Josephson array at offset charge 1/2 on the stacked kagome lattice: moment bootstrap

On the infinite stacked kagome lattice (kagome layers directly above one another), each site has a phase θ and an integer charge n = −i∂/∂θ. A site has 4 in-plane bonds and 2 interlayer bonds. With ν = n − 1/2 and θ_ij = θ_i − θ_j,
H = ½ Σ ν_i² − ¼ Σ_in-plane cos θ_ij − ¼ Σ_interlayer cos θ_ij.
Bound the ground-state energy per site, e.

Bounds and proved ranges are rounded outwards (lower ends down, upper ends up). Gaps come from the rounded bounds.

A first lower bound is an uncertainty relation. Let C + iS = ¼ Σ_in-plane exp i(θ − θ_j) + ¼ Σ_interlayer exp i(θ − θ_j) around a site, so that C² + S² ≤ 9/4. For A = ν − i(1/2)S, A†A ≥ 0 reads ν² ≥ ½C − ¼S². A site's energy is at least ½ν² − ½C ≥ (1/8)C² − ¼C − 9/32, so e ≥ −13/32. Using instead ν² ≥ 1/4 and C ≤ 3/2 gives −5/8.

Trial states give the upper bounds −0.1970 from a mean-field product with ⟨n⟩ = 0.50 and |⟨exp iθ⟩| = 0.74; −0.2010 from a product of clusters of 3 sites.

The bootstrap works with the moments of a large periodic lattice's ground state, which stays a ground state when averaged over the space group, complex conjugation, the global phase and (θ, ν) → (−θ, −ν). Let 1 be a neighbour of site 0 across an in-plane bond and 2 be a neighbour across an interlayer bond, with a prime for another such neighbour, and average over the choices. Products are Weyl-ordered. Then
e = ½⟨ν²⟩ − ½⟨cos(θ₀ − θ₁)⟩ − ¼⟨cos(θ₀ − θ₂)⟩.
Minimizing this under constraints that the ground state obeys gives a lower bound. For any operators O, the matrix ⟨O†O′⟩ is positive (positivity), and ⟨[H, O]⟩ = 0 (stationarity). As no O can lower the energy, the matrix G(O, O′) = ½⟨O†[H, O′] + O′†[H, O]⟩ is positive too (stability). For example,
⟨[H, ν₀ exp i(θ₀ − θ₁)]⟩ = −1/8 − (3/8)⟨cos(θ₁ − θ₁′)⟩ − ¼⟨cos(θ₁ − θ₂)⟩ − ⟨ν₀ν₁ cos(θ₀ − θ₁)⟩ + ⟨ν₀² cos(θ₀ − θ₁)⟩ + (1/8)⟨cos(2θ₀ − 2θ₁)⟩ + (3/8)⟨cos(2θ₀ − θ₁ − θ₁′)⟩ + ¼⟨cos(2θ₀ − θ₁ − θ₂)⟩ = 0
⟨[H, ν₀ exp i(θ₀ − θ₂)]⟩ = −1/8 − ½⟨cos(θ₁ − θ₂)⟩ − (1/8)⟨cos(θ₂ − θ₂′)⟩ − ⟨ν₀ν₂ cos(θ₀ − θ₂)⟩ + ⟨ν₀² cos(θ₀ − θ₂)⟩ + (1/8)⟨cos(2θ₀ − 2θ₂)⟩ + ½⟨cos(2θ₀ − θ₁ − θ₂)⟩ + (1/8)⟨cos(2θ₀ − θ₂ − θ₂′)⟩ = 0
G(ν, ν) = ½⟨cos(θ₀ − θ₁)⟩ + ¼⟨cos(θ₀ − θ₂)⟩
G(exp(iθ), exp(iθ)) = 1/2
G(ν exp(iθ), ν exp(iθ)) = 1/8 + (3/2)⟨ν²⟩ + ½⟨cos(θ₀ − θ₁)⟩ + ¼⟨cos(θ₀ − θ₂)⟩
G(exp(iθ), ν exp(iθ)) = 1/4 + ⟨ν²⟩

The first rung is positivity for the operators 1, ν₀, and ν_j and exp ±iθ_0j for the 6 neighbours j of site 0. Later rungs add stationarity and stability, which grow with the moments in use, and these groups of operators (not counting any that the first rung has):
phases (25 operators): exp iθ within two steps
two-step (66 operators): exp iθ_ik for two-step paths ijk that contain site 0
doubles (12 operators): exp 2iθ_ij on bonds at site 0
kicks (38 operators): exp iθ_i times 1, ν_i, ν_j or exp iθ_ij on the same bonds
currents (24 operators): ν_i exp ±iθ_ij there
integers: ⟨O†N(N − 1)O′⟩ is positive for phase factors O, as N = n₀ or n₀ + n_j is a whole number
Each dual certificate is checked in interval arithmetic. Its residual is controlled by a priori bounds from ⟨ν²⟩ ≤ 1.8, which holds because e is at most the energy of n = 0.

Each row keeps the earlier constraints. Where there was a choice, the first column shows the gap that each candidate would leave, and the best was taken. Gaps to −0.2010 are relative to the best trial state's gain over the state n = 0, which is 1/8 + 0.2010 = 0.3260.
gap if added | added | moments | largest matrix | e ≥ | gap | seconds (other candidates excluded)
– | first rung | 20 | 20 | −0.3238 | 38% | 0.02
phases 38%, two-step 29%, doubles 25%, kicks 20%, currents 20%, integers 38%, stationarity 38%, stability 38% | kicks | 66 | 38 | −0.2647 | 20% | 0.04
phases 18%, two-step 19%, doubles 20%, currents 20%, integers 20%, stationarity 19%, stability 19% | phases | 109 | 56 | −0.2595 | 18% | 0.07
two-step 18%, doubles 18%, currents 18%, integers 18%, stationarity 18%, stability 18% | stationarity | 109 | 56 | −0.2587 | 18% | 0.07
two-step 18%, doubles 18%, currents 17%, integers 18%, stability 17% | currents | 129 | 56 | −0.2560 | 17% | 0.09
two-step 15%, doubles 16%, integers 15%, stability 14% | stability | 557 | 56 | −0.2468 | 14% | 0.8
two-step 13%, doubles 14%, integers 13% | two-step | 828 | 110 | −0.2445 | 13% | 3
doubles 13%, integers 13% | integers | 1243 | 110 | −0.2426 | 13% | 5
– | doubles | 1337 | 122 | −0.2410 | 12% | 6
The last rung has 96 stationarity equations. Its gap is 15% without currents, 13% without two-step, 13% without integers, 13% without doubles, 13% without stationarity and still 12% without any one of stability, kicks or phases.

Some optimal moments of the first and last rungs follow. They are uncertified, and quantities at an optimum use their unrounded values. Extremizing a moment on the last rung, with the energy held below the best trial state's, proves a range for it. A dash marks a first-rung moment that isn't in e, or a range that wasn't calculated.
moment | first rung | last rung | proved range
⟨ν²⟩ | 0.30 | 0.43 | 0.36 to 0.56
⟨cos(θ₀ − θ₁)⟩ | 0.62 | 0.61 | 0.48 to 0.65
⟨cos(θ₀ − θ₂)⟩ | 0.64 | 0.61 | 0.40 to 0.66
⟨ν₀ν₁⟩ | – | −0.059 | –
⟨cos(2θ₀ − 2θ₁)⟩ | – | 0.139 | –
At the last optimum, G(exp(iθ), ν exp(iθ))² ≤ G(exp(iθ), exp(iθ)) G(ν exp(iθ), ν exp(iθ)) reads 0.684² ≤ 0.500 × 1.23. In all, −0.2410 ≤ e ≤ −0.2010. Fitted to the last rung's moments, the operator A ≈ ν₀ − 0.25i Σ_in-plane sin θ_0j − 0.24i Σ_interlayer sin θ_0j + 0.039i Σ_in-plane sin 2θ_0j + 0.028i Σ_interlayer sin 2θ_0j has ⟨A†A⟩ = 0.012 before rounding, against 0.43 for its first term alone, so its square is a nearly tight constraint.

With kicks, phases, stationarity, currents and stability added, at other Josephson couplings:
factor | e ≥ | trial state's e | ⟨ν²⟩
1/4 | −0.009 | 0.068 | 0.01 to 0.32
1/2 | −0.059 | −0.008 | 0.02 to 0.40
2 | −0.747 | −0.703 | 0.58 to 0.80
4 | −1.901 | −1.821 | 0.93 to 1.13